Quantum bond vibrations in an acyclic C₁₃H₁₅ skeleton

In a Su–Schrieffer–Heeger model without Coulomb terms, 13 π electrons in all, each of spin ½, move on 13 carbon atoms, bonded along 1–2–3–4–5–6–7–8–9–10, 2–13, 8–11–12. The one-electron matrix h has −t on each of the 12 bonds, and each t is the coordinate of its own untruncated oscillator, with the potential (t − 1)²/κ and the quantum ω. In units of an unstrained bond's hopping, κ = 0.6 and ω = 0.1. Enclose the ground energy E, counted from the free oscillators' zero-point energy.

Bounds are rounded outwards (lower ones down, upper ones up), and both terms of a bond's energy are rounded so as to lower it. The tables' gaps come from the printed numbers.

At t = 1, det(x + h) = x(x − 1)(x + 1)(x¹⁰ − 11x⁸ + 42x⁶ − 64x⁴ + 32x² − 2). The occupied Hückel levels are −2.062, −1.909, −1.494, −1.000, −0.893, −0.269, 0, the last singly, which before rounding give −15.255. A Lewis structure that doubles 2–13, 3–4, 5–6, 7–8, 9–10, 11–12, at t = 1.6, gives E ≤ −6·2.6 = −15.6.

At any geometry the electrons' energy is at least −tr|X|, with X = h − μ, and tr|X| ≤ tr(A + XA⁻¹X)/2 for every matrix A > 0. That is quadratic in the t's, so H lies above a set of softened harmonic oscillators. For μ = 0 and a diagonal A, each atom adds −A/2. A bond gains −ct², with c the mean of 1/A on its two atoms, and its ground energy is −c/(1 − κc) + (ω/2)(√(1 − κc) − 1).
A = 2, as in McClelland's bound, gives E ≥ −13·1 − 12(0.7143 + 0.0082) = −21.67. Better, take A = 1.5 on the four atoms with one bond, 2 on the seven atoms with two bonds and 2.5 on the two atoms with three bonds:
two bonds of type 1–2: c = 7/12, 1 − κc = 13/20, energy −0.8975 − 0.0097
two bonds of type 1–3: c = 8/15, 1 − κc = 17/25, energy −0.7844 − 0.0088
four bonds of type 2–2: c = 1/2, 1 − κc = 7/10, energy −0.7143 − 0.0082
four bonds of type 2–3: c = 9/20, 1 − κc = 73/100, energy −0.6165 − 0.0073
So E ≥ −(4·1.5 + 7·2 + 2·2.5)/2 − 2·0.9072 − 2·0.7932 − 4·0.7225 − 4·0.6238 = −21.286.

From above, relaxing the bonds to t = 1 + κp, with p the bond order, moves the levels to −2.80, −2.58, −2.05, −1.55, −1.29, −0.51, 0, at an elastic cost of 3.190. From the unrounded levels, that determinant gives E ≤ −18.387, and mixing in states with one phonon and one electron–hole pair gives E ≤ −18.421 (20 ms). The tables give upper minus lower bound relative to the upper bound's gain over Hückel, here 3.166. The choice A = |X|, with μ at the Fermi level, makes the inequality exact at one geometry, but here μ lies on the half-filled level, so |X| is singular. The first two rows are worked above, and the last bound is a separate certificate with a full matrix A.
A | E ≥ | gap
a number | −21.67 | 103%
by number of bonds | −21.286 | 90%
optimized (30 ms) | −18.755 | 11%

The optimized A leaves frequencies of 0.12, 0.59, 0.63, 0.66, 0.67, 0.70, 0.73, 0.80, 0.82, 0.83, 0.85, 0.86 times ω. Against the determinant it loses 0.368, 49% of that in the potential's minimum and 51% in zero-point energy, while the phonon admixture gains 0.034. Uncertified:
bonds | relaxed t | mean t in the lower bound
1–2, 2–13 | 1.40 | 1.39
2–3 | 1.21 | 1.22
3–4 | 1.50 | 1.49
4–5 | 1.27 | 1.28
5–6 | 1.48 | 1.46
6–7 | 1.29 | 1.30
7–8 | 1.45 | 1.44
8–9, 8–11 | 1.23 | 1.23
9–10, 11–12 | 1.55 | 1.54

one change | range of relaxed t | E ≥, optimized A | E ≤ | gap
ω = 0.03 | as above | −18.622 | −18.398 | 7.1%
ω = 0.3 | as above | −19.110 | −18.479 | 20%
ω = 0.5 | as above | −19.438 | −18.528 | 28%
ω = 1 | as above | −20.182 | −18.626 | 46%
κ = 0.1 | 1.04 to 1.09 | −15.861 | −15.777 | 16%
κ = 0.2 | 1.08 to 1.18 | −16.440 | −16.301 | 13%
κ = 0.3 | 1.12 to 1.27 | −17.017 | −16.827 | 12%
κ = 1.2 | 1.36 to 2.13 | −22.288 | −21.682 | 9.4%
κ = 1.5 | 1.41 to 2.43 | −24.087 | −23.347 | 9.1%